Thermal magnetization of the spin-½ transverse-field Ising model on the diamond lattice with two types of bond at T = 3

The infinite diamond lattice has sites A and B in each cell (x,y,z). With a bare letter meaning cell 0, the bonds of type 1 are the translates of A–B, A–B(−1,0,0) and A–B(0,−1,0); those of type 2 are the translates of A–B(0,0,−1). Each site has Pauli matrices X, Y, Z, and H is the sum of XᵢXⱼ over bonds of type 1, −(1/2) XᵢXⱼ over bonds of type 2 and −Zᵢ over sites. Bound ⟨Z₁⟩, where spin 1 is on A, in any equilibrium state at temperature T = 3 that has all of H's symmetries.

Bounds are rounded outwards (lower ones down, upper ones up), unless marked "about". Gaps come from the printed numbers.

In equilibrium no local operator a can lower the free energy, which gives the energy–entropy balance ⟨a†[H,a]⟩/T ≥ ⟨a†a⟩ ln(⟨a†a⟩/⟨aa†⟩). The right side is convex, and so at least its tangent (1 + t)⟨a†a⟩ − c⟨aa†⟩ whenever c ≥ eᵗ.

Number the nearby sites 2 = B, 3 = B(−1,0,0), 4 = B(0,−1,0), 5 = B(0,0,−1), 6 = A(1,0,0), 7 = A(0,1,0), 8 = A(0,0,1). Then [H, X₁] = −2iY₁ and [H, Z₁] = −2iY₁X₂ − 2iY₁X₃ − 2iY₁X₄ + iY₁X₅, and so on. Symmetry, with complex conjugation, reduces the averages needed below to m₁ = ⟨Z₁⟩, m₂ = ⟨X₁X₂⟩ and m₃ = ⟨X₁X₅⟩. Each inequality is scaled to whole numbers.

For a lower bound:
a = X₁X₂ has ⟨a†a⟩ = 1, ⟨aa†⟩ = 1 and ⟨a†[H,a]⟩ = 4m₁, and with t = 0, c = 1 gives m₁ ≥ 0.
So m₁ ≥ 0.

For an upper bound:
a = X₂ − iY₂ has ⟨a†a⟩ = 2 + 2m₁, ⟨aa†⟩ = 2 − 2m₁ and ⟨a†[H,a]⟩ = 4 + 4m₁ − 6m₂ + m₃, and with t = 3/2, c = 9/2 gives 16 − 38m₁ − 6m₂ + m₃ ≥ 0.
As no m exceeds 1 in size, m₁ ≤ 23/38, about 0.605.

Imposing this for every a on k connected sites, at 12 equally spaced t up to ±1.375, with stationarity and positive density matrices on k + 1 sites, is a semidefinite program. Gaps are relative to the last interval's midpoint, 0.293.
k | shapes of k sites | unknown averages | m₁ ≥ | m₁ ≤ | gap | time
1 | 1 | 7 | 0.119 | 0.526 | 139% | 0.07 s
2 | 2 | 25 | 0.180 | 0.402 | 76% | 0.2 s
3 | 2 | 220 | 0.208 | 0.377 | 58% | 2 s

At k = 3, the range is [−0.898, 0.898] without the balance inequalities, [0.208, 0.678] with only the negative t, [0.172, 0.377] with only the positive t, and [0.191, 0.380] with four t up to ±1.125. Leaving out stationarity gives [0.196, 0.392]. At other temperatures, with the t spaced to suit, it is [0.076, 0.090] at T = 12, [0.135, 0.188] at T = 6, [0.256, 0.627] at T = 3/2 and [0.255, 0.810] at T = 3/4.